How many s, p, d, f and g electrons does the americium atom have?

The americium atom has 95 electrons and a fixed nucleus, with H = Σᵢ(−½∇ᵢ² − 95/rᵢ) + W (continuum, nonrelativistic, atomic units), where W sums 1/rᵢⱼ over 4465 pairs. Let n count the electrons with orbital angular momentum l. Bound ⟨n⟩ in an exact ground state, of energy E.

Bounds are rounded outwards (lower ones down, upper ones up). The gap and percentages come from the printed numbers.

The Hartree–Fock determinant [Rn] 5f⁷ 6d 7s ¹⁰D° gives E ≤ −27695. So for any number t, a lower bound L on H + tn gives, in the ground state, t⟨n⟩ ≥ L − E ≥ L + 27695. Smearing the 95 electrons to Gaussians of width s lowers their repulsion, and their difference from a screening charge (charges q shaped like exp(−r²/a²)) has a positive Coulomb energy. Dropping that square gives Onsager's inequality W ≥ Σᵢu(rᵢ) − D, with u(r) = maxₛ[Σq erf(r/√(a² + s²))/r − 1/(√(2π)s)] and D = ΣΣqq′/√(π(a² + a′²)). That leaves independent electrons, whose lowest levels we add up. At t = 0, (q, a) = (3.9, 0.023), (15.6, 0.084), (38.9, 0.26), (34.7, 0.88) gives D ≤ 10761.86 (the unrounded sum of self-energies near 264, 1156, 2322, 546 and cross terms near 788, 656, 173, 2506, 691, 1660). At a few radii, with one term for each Gaussian and the smeared electron's self-energy last, adding the terms as rounded:

r | best s | u(r) | screened charge 95 − ru
0.01 | 0.012 | 162 + 206 + 169 + 44 − 33 = 548 | 89.5
0.03 | 0.016 | 113 + 198 + 168 + 44 − 25 = 498 | 80.1
0.1 | 0.035 | 39.0 + 137.3 + 159.6 + 44.3 − 11.4 = 368.8 | 58.1
0.3 | 0.082 | 13.0 + 52.0 + 114.2 + 42.7 − 4.9 = 217.0 | 29.9
1 | 0.29 | 3.90 + 15.60 + 38.89 + 30.30 − 1.38 = 87.31 | 7.7
3 | 1.2 | 1.30 + 5.20 + 12.96 + 11.52 − 0.33 = 30.65 | 3.1
10 | 4.2 | 0.390 + 1.559 + 3.887 + 3.467 − 0.095 = 9.208 | 2.9

Lower bounds on the filled levels of −½∇² − 95/r + u are 1s² −3979.23, 2s² −699.73, 2p⁶ −679.73, 3s² −179.77, 3p⁶ −169.44, 3d¹⁰ −149.64, 4s² −46.56, 4p⁶ −41.65, 4d¹⁰ −32.33, 4f¹⁴ −19.32, 5s² −10.31, 5p⁶ −8.32, 5d¹⁰ −4.76, 6s² −1.60, 6p⁶ −1.13, 5f⁹ −0.64, so E ≥ −17379.56 − 10761.86 ≥ −28142. That gap, 447 or 1.6% of the upper bound's size, gets divided by t, so t can't be small, while a large t distorts the atom.

The term tn shifts every level of one l by t, so t > 0 bounds the count from below and t < 0 from above. Each time the screening is refitted and the levels are refilled. An l that the determinant leaves empty is only lowered. The table has the best t tried from a round series, and, if that gives information, a smaller and a larger one.

l | t | L | count
s | 100 | −27427 | ≥ 2.6
s | 200 | −26860 | ≥ 4.1
s | 500 | −25660 | ≥ 4.0
s | −20 | −28675 | ≤ 49.0
s | −50 | −29915 | ≤ 44.4
s | −100 | −32587 | ≤ 49.0
p | 70 | −26979 | ≥ 10.2
p | 150 | −26019 | ≥ 11.1
p | 300 | −24899 | ≥ 9.3
p | −20 | −29023 | ≤ 66.4
p | −50 | −30669 | ≤ 59.5
p | −100 | −34113 | ≤ 64.2
d | 20 | −27695 | ≥ 0.0 (no information)
d | 50 | −27196 | ≥ 9.9
d | 100 | −26697 | ≥ 9.9
d | −20 | −29103 | ≤ 70.4
d | −50 | −30881 | ≤ 63.8
d | −100 | −34465 | ≤ 67.7
f | 3000 | −27720 | ≥ −0.1 (no information)
f | −20 | −28945 | ≤ 62.5
f | −50 | −30449 | ≤ 55.1
f | −100 | −33636 | ≤ 59.5
g | −15 | −28422 | ≤ 48.5
g | −30 | −28940 | ≤ 41.5
g | −70 | −30844 | ≤ 45.0

With the s levels raised by 200, (q, a) = (3.6, 0.022), (14.7, 0.08), (35.9, 0.25), (38.3, 0.83) gives D ≤ 10382.79 and, per electron, the lower bounds 1s² −3788.78, 2p⁶ −688.85, 2s² −508.59, 3p⁶ −176.52, 3d¹⁰ −157.17, 4p⁶ −45.60, 4d¹⁰ −36.39, 4f¹⁴ −23.68, 5p⁶ −9.63, 5d¹⁰ −5.93, 6p⁶ −1.49, 5f¹⁴ −1.44, 6d³ −0.80, so H + tn ≥ −16476.26 − 10382.79 ≥ −26860. Compared with t = 0, the filling has 5 more in 5f and 3 more in 6d, with 2 fewer in 3s, 2 fewer in 4s, 2 fewer in 5s and 2 fewer in 6s. Hence the s count is ≥ (−26860 + 27695)/200 ≥ 4.1.

With the p levels lowered by 50, (q, a) = (4.7, 0.025), (19.2, 0.097), (35.4, 0.31), (29.8, 2.3) gives D ≤ 8478.74 and, per electron, the lower bounds 1s² −4012.85, 2p⁶ −764.68, 2s² −735.01, 3p⁶ −254.13, 3s² −214.42, 3d¹⁰ −184.68, 4p⁶ −121.53, 5p⁶ −80.41, 4s² −76.37, 6p⁶ −64.31, 4d¹⁰ −62.54, 7p⁶ −56.68, 8p⁶ −53.02, 9p⁶ −51.50, 10p⁶ −50.91, 11p⁶ −50.63, 12p⁶ −50.46, 4f −50.45, so H + tn ≥ −22189.51 − 8478.74 ≥ −30669. Compared with t = 0, the filling has 6 more in 7p, 6 more in 8p, 6 more in 9p, 6 more in 10p, 6 more in 11p and 6 more in 12p, with 13 fewer in 4f, 2 fewer in 5s, 10 fewer in 5d, 9 fewer in 5f and 2 fewer in 6s. Hence the p count is ≤ (−30669 + 27695)/(−50) ≤ 59.5.

With the f levels lowered by 50, (q, a) = (5.2, 0.027), (21.9, 0.11), (34.2, 0.33), (30, 1.5) gives D ≤ 9326.51 and, per electron, the lower bounds 1s² −4005.86, 2s² −723.56, 2p⁶ −703.76, 3s² −200.89, 3p⁶ −190.63, 3d¹⁰ −171.23, 4f¹⁴ −88.05, 4s² −64.60, 5f¹⁴ −61.30, 4p⁶ −59.75, 6f¹⁴ −52.91, 7f¹⁴ −50.82, 4d³ −50.68, so H + tn ≥ −21122.12 − 9326.51 ≥ −30449. Compared with t = 0, the filling has 5 more in 5f, 14 more in 6f and 14 more in 7f, with 7 fewer in 4d, 2 fewer in 5s, 6 fewer in 5p, 10 fewer in 5d, 2 fewer in 6s and 6 fewer in 6p. Hence the f count is ≤ (−30449 + 27695)/(−50) ≤ 55.1.

Taking the best rows, and that each count lies between 0 and 95:

l | determinant | certified
s | 2 + 2 + 2 + 2 + 2 + 2 + 1 | 4.1 to 44.4
p | 6 + 6 + 6 + 6 + 6 | 11.1 to 59.5
d | 10 + 10 + 10 + 1 | 9.9 to 63.8
f | 14 + 7 | 0.0 to 55.1
g | 0 | 0.0 to 41.5

The lower bounds account for 25.1 of the 95 electrons, or 26%. The table shows a positive mean count for s, p and d, and leaves that open for f and g.